Do 6dσ and 6gδ cross in ArH¹⁸⁺?

An electron in ℝ³ has H = −½Δ − 18/r_A − 1/r_B in atomic units, with A and B fixed R apart. In ξ = (r_A+r_B)/R and η = (r_B−r_A)/R, the level 6dσ has axial angular momentum m = 0, 3 nodes in ξ and 2 nodes in η, and 6gδ has m = 2, one node in ξ and 2 nodes in η (the names are those of the united atom). Are their energies E(R) ever equal?

Bounds are rounded outwards (lower ones down, upper ones up). The column "apart by at least" and the percentage come from the printed bounds.

6dσ starts from charge 19's 6d as −361/72 − 0.5730R². 4sσ, 5pσ and 6dσ never cross, so at large R they end at −81/8 (n = 4 on A), −162/25 (n = 5 on A) and −9/2 (n = 6 on A), 6dσ with parabolic numbers n₁ = 3, n₂ = 2. There it is about −9/2 − 1/R + 1/(2R²).
6gδ starts from charge 19's 6g as −361/72 − 0.03473R². 4dδ, 5fδ and 6gδ never cross, so at large R they end at −81/8 (n = 4 on A), −162/25 (n = 5 on A) and −9/2 (n = 6 on A), 6gδ with parabolic numbers n₁ = 1, n₂ = 2. There it is about −9/2 − 1/R − 1/(2R²).
These series put 6dσ lower at small R and 6gδ lower at large R.

With E = −2p²/R², 2r_Ar_B(H−E) is the sum of X = −∂(ξ²−1)∂ + m²/(ξ²−1) + p²(ξ²−1) − 19Rξ on ξ > 1 and Y = −∂(1−η²)∂ + m²/(1−η²) + p²(1−η²) − 17Rη on |η| < 1. 6dσ pairs X's fourth eigenvalue α with Y's third β, and 6gδ the second with the third. As α + β grows with p and vanishes at the level, a level is above a trial energy exactly when its α + β > 0 there. On Laguerre and Legendre series, X and Y are diagonal plus a sum of squares. Dropping the squares beyond a cut gives exact floors under α and β, and zeroing the coefficients beyond it gives ceilings.
At R = 0.6 and p = 0.953, 6dσ has α ≤ −8.53 and β ≤ 8.44, so α + β ≤ −0.09; 6gδ has α ≥ −20.66 and β ≥ 20.78, so α + β ≥ 0.12. So 6dσ < −2(0.953/0.6)² < 6gδ.
At R = 1 and p = 1.58, 6dσ has α ≥ −9.7 and β ≥ 9.8, so α + β ≥ 0.1; 6gδ has α ≤ −22.16 and β ≤ 22.03, so α + β ≤ −0.13. So 6gδ < −2(1.58/1)² < 6dσ.
Hence they cross between 0.6 and 1. At 1, cuts at N Laguerre and L Legendre terms give:
N | L | 6gδ | 6dσ | apart by at least | time
5 | 4 | [−5.75, −4.84] | [−6.48, −4.23] | overlap | 10 ms
6 | 6 | [−5.05, −5.01] | [−5.13, −4.93] | overlap | 10 ms
6 | 8 | [−5.0175, −5.0174] | [−4.9692, −4.9677] | 0.0482 | 10 ms
6 | 10 | [−5.0175, −5.0174] | [−4.9679, −4.9678] | 0.0495 | 10 ms

Bisecting [0.6, 1], with cuts that enclose each level to 1/30 of their difference before rounding:
R | 6dσ | 6gδ | lower | N, L (each the larger of the two levels')
0.8 | [−5.0161, −5.0160] | [−5.0226, −5.0224] | 6gδ | 7, 9
0.7 | [−5.045, −5.044] | [−5.023, −5.022] | 6dσ | 8, 8
0.75 | [−5.0302, −5.0300] | [−5.0230, −5.0228] | 6dσ | 7, 8
0.78 | [−5.0216, −5.0215] | [−5.0227, −5.0226] | 6gδ | 7, 9
0.76 | [−5.0274, −5.0271] | [−5.0228, −5.0227] | 6dσ | 7, 8
0.77 | [−5.0244, −5.0243] | [−5.0228, −5.0227] | 6dσ | 7, 9
0.775 | [−5.02295, −5.02294] | [−5.02271, −5.02269] | 6dσ | 7, 9
0.778 | [−5.02211, −5.02210] | [−5.02269, −5.02268] | 6gδ | 7, 9
0.776 | [−5.022662, −5.022661] | [−5.022694, −5.022693] | 6gδ | 7, 10
A crossing lies in [0.775, 0.776], a range of 0.13%. The product RE falls as R grows, by the virial theorem, so the energy there is between 0.776×(−5.0227)/0.775 ≥ −5.030 and 0.775×(−5.0229)/0.776 ≤ −5.016, using long cuts for 6dσ's floor at 0.776 and its ceiling at 0.775.

There, uncertified, 6dσ has kinetic energy 4.81, ⟨ξ⟩ = 2.89 and ⟨η⟩ = −0.06 in its eigenfunctions of X and Y, and 6gδ has 5.02, 3.81 and −0.03, so the slopes differ by 0.21/0.775 ≈ 0.27.

Since RE falls, on a stretch [x, y] the difference 6dσ − 6gδ is at least (y × 6dσ's floor at y − x × 6gδ's ceiling at x)/y:
on [1.969, 2], (1.969×4.925 − 2×4.83)/2 ≥ 0.0186;
on [1.938, 1.969], (1.938×4.929 − 1.969×4.833)/1.969 ≥ 0.0183;
on [1.908, 1.938], (1.908×4.932 − 1.938×4.836)/1.938 ≥ 0.0196;
on [1.878, 1.908], (1.878×4.936 − 1.908×4.839)/1.908 ≥ 0.0193;
on [1.848, 1.878], (1.848×4.939 − 1.878×4.843)/1.878 ≥ 0.0171;
on [1.819, 1.848], (1.819×4.943 − 1.848×4.846)/1.848 ≥ 0.0194;
on [1.79, 1.819], (1.79×4.946 − 1.819×4.849)/1.819 ≥ 0.0181;
on [1, 1.0065], (1×5.017 − 1.0065×4.967)/1.0065 ≥ 0.0176.
With 45 more such stretches, not shown, that excludes a crossing from 1 to 2.